Frustrating spins 1/2 on a 3×4 grid

All 12 sites have spin s = 1/2. H = Σ J Sᵢ·Sⱼ over 17 bonds:
J = 1 on 1–2, 1–5, 3–4, 4–8, 5–9, 8–12, 9–10, 11–12
J = −1 on 2–3, 5–6, 7–8, 10–11
J = x on 2–6, 3–7, 6–7, 6–10, 7–11
As x rises from 0, bound the first point x* at which the ground state's total spin changes.

Bounds are rounded outwards (lower ones down, upper ones up), and the intercepts and slopes of the states' lines are rounded up. Percentages come from the printed bounds.

Write H = A + xB. For x ≤ 0, Lieb–Mattis applies to the sublattices {1,4,9,12} and {2,3,5,6,7,8,10,11}, of spins 4×1/2 = 2 and 8×1/2 = 4, so S = 2. Let E be the lowest energy with S = 2, and F that of the other 6 sectors. Certified diagonalization (<0.1 s) gives, at x = 0:
S | multiplets | energy ≥ | slope ⟨B⟩ ≤
0 | 132 | −4.229 | −0.114
1 | 297 | −4.361 | −0.144
2 | 275 | −4.482 | 0.991
3 | 154 | −3.467 | 1.094
4 | 54 | −2.306 | 1.222
5 | 11 | −0.681 | 1.237
The one sector left out has energy ≥ 0.999.

Split B into solvable pieces, with S(…) summing spins:
  0.5 S₆·S(2,7,10) ≥ −0.5×(1/2)×(3/2 + 1) = −0.625; likewise S₇·S(3,6,11)
  0.5 S₆·S(2,10) ≥ −0.5×(1/2)×(1 + 1) = −0.5; likewise S₇·S(3,11)
Pairs in several pieces get their full J: 2×0.5 = 1 on 2–6, 6–7 (and pairs equivalent by symmetry). So B ≥ −2×0.625 − 2×0.5 = −2.25. By Weyl, F ≥ −4.361 − 2.25x while E's state at x = 0 gives E ≤ −4.481 + 0.991x, so x* ≥ 0.12/3.241 ≥ 0.0370.

E and F are concave, so they lie above their chords and below their states' lines ⟨A⟩ + x⟨B⟩. The spin holds while one of E's lines is under F's chords, and has changed once one of F's lines is under E's chords. A coarse scan first finds the spin changed at x = 0.5, so start there.
x = 0.5: E ≥ −4.088 with line −4.268 + 0.363x, and F ≥ −4.647 (S = 1) with line −4.207 − 0.877x.
  −4.481 + 0.991x minus F's chord is −0.12 at 0 and 0.6615 at 0.5, so x* ≥ 0.5×0.12/0.7815 ≥ 0.076.
  S = 1's line from x = 0, −4.36 − 0.144x, minus E's chord is 0.122 at 0 and −0.344 at 0.5, so x* ≤ 0.5×0.122/0.466 ≤ 0.131.
x = 0.1: E ≥ −4.385 with line −4.478 + 0.945x, and F ≥ −4.386 (S = 1) with line −4.35 − 0.346x.
  −4.478 + 0.945x minus F's chord is −0.117 at 0 and 0.0025 at 0.1, so x* ≥ 0.1×0.117/0.1195 ≥ 0.0979.
  −4.35 − 0.346x minus E's chord is 0.0004 at 0.1 and −0.435 at 0.5, so x* ≤ 0.1 + 0.4×0.0004/0.4354 ≤ 0.1004.
x = 0.099: E ≥ −4.3853 with line −4.4788 + 0.9451x, and F ≥ −4.3847 (S = 1) with line −4.3505 − 0.3448x.
  [0, 0.099] is safe: at worst, at 0.099, −4.3852 < −4.3847.
  −4.4788 + 0.9451x minus F's chord is −0.0005351 at 0.099 and 0.00171 at 0.1, so x* ≥ 0.099 + 0.001×0.0005351/0.0022451 ≥ 0.09923.
  −4.3505 − 0.3448x minus E's chord is 0.00002 at 0.1 and −0.4349 at 0.5, so x* ≤ 0.1 + 0.4×0.00002/0.43492 ≤ 0.10002.
x = 0.0996: E ≥ −4.3848 with line −4.4788 + 0.9448x, and F ≥ −4.3849 (S = 1) with line −4.3504 − 0.3459x.
  −4.4788 + 0.9448x minus F's chord is −0.0005648 at 0.099 and 0.00020208 at 0.0996, so x* ≥ 0.099 + 0.0006×0.0005648/0.00076688 ≥ 0.09944.
  −4.3504 − 0.3459x minus E's chord is 0.0006559 at 0.099 and −0.00005164 at 0.0996, so x* ≤ 0.099 + 0.0006×0.0006559/0.00070754 ≤ 0.09956.

So 0.09944 ≤ x* ≤ 0.09956. The width is 0.12% of the lower end, and Weyl's bound reached 37% of that end. To first order in x, S = 1 would cross at (−4.361 + 4.482)/(0.991 + 0.144) ≈ 0.107. Classical spins start to cant near 0.121. Further diagonalization finds a ground state with S = 1 at x = 0.0998 and 0.5; S = 0 at x = 1, 1.5, 2, 3, 5 and 10.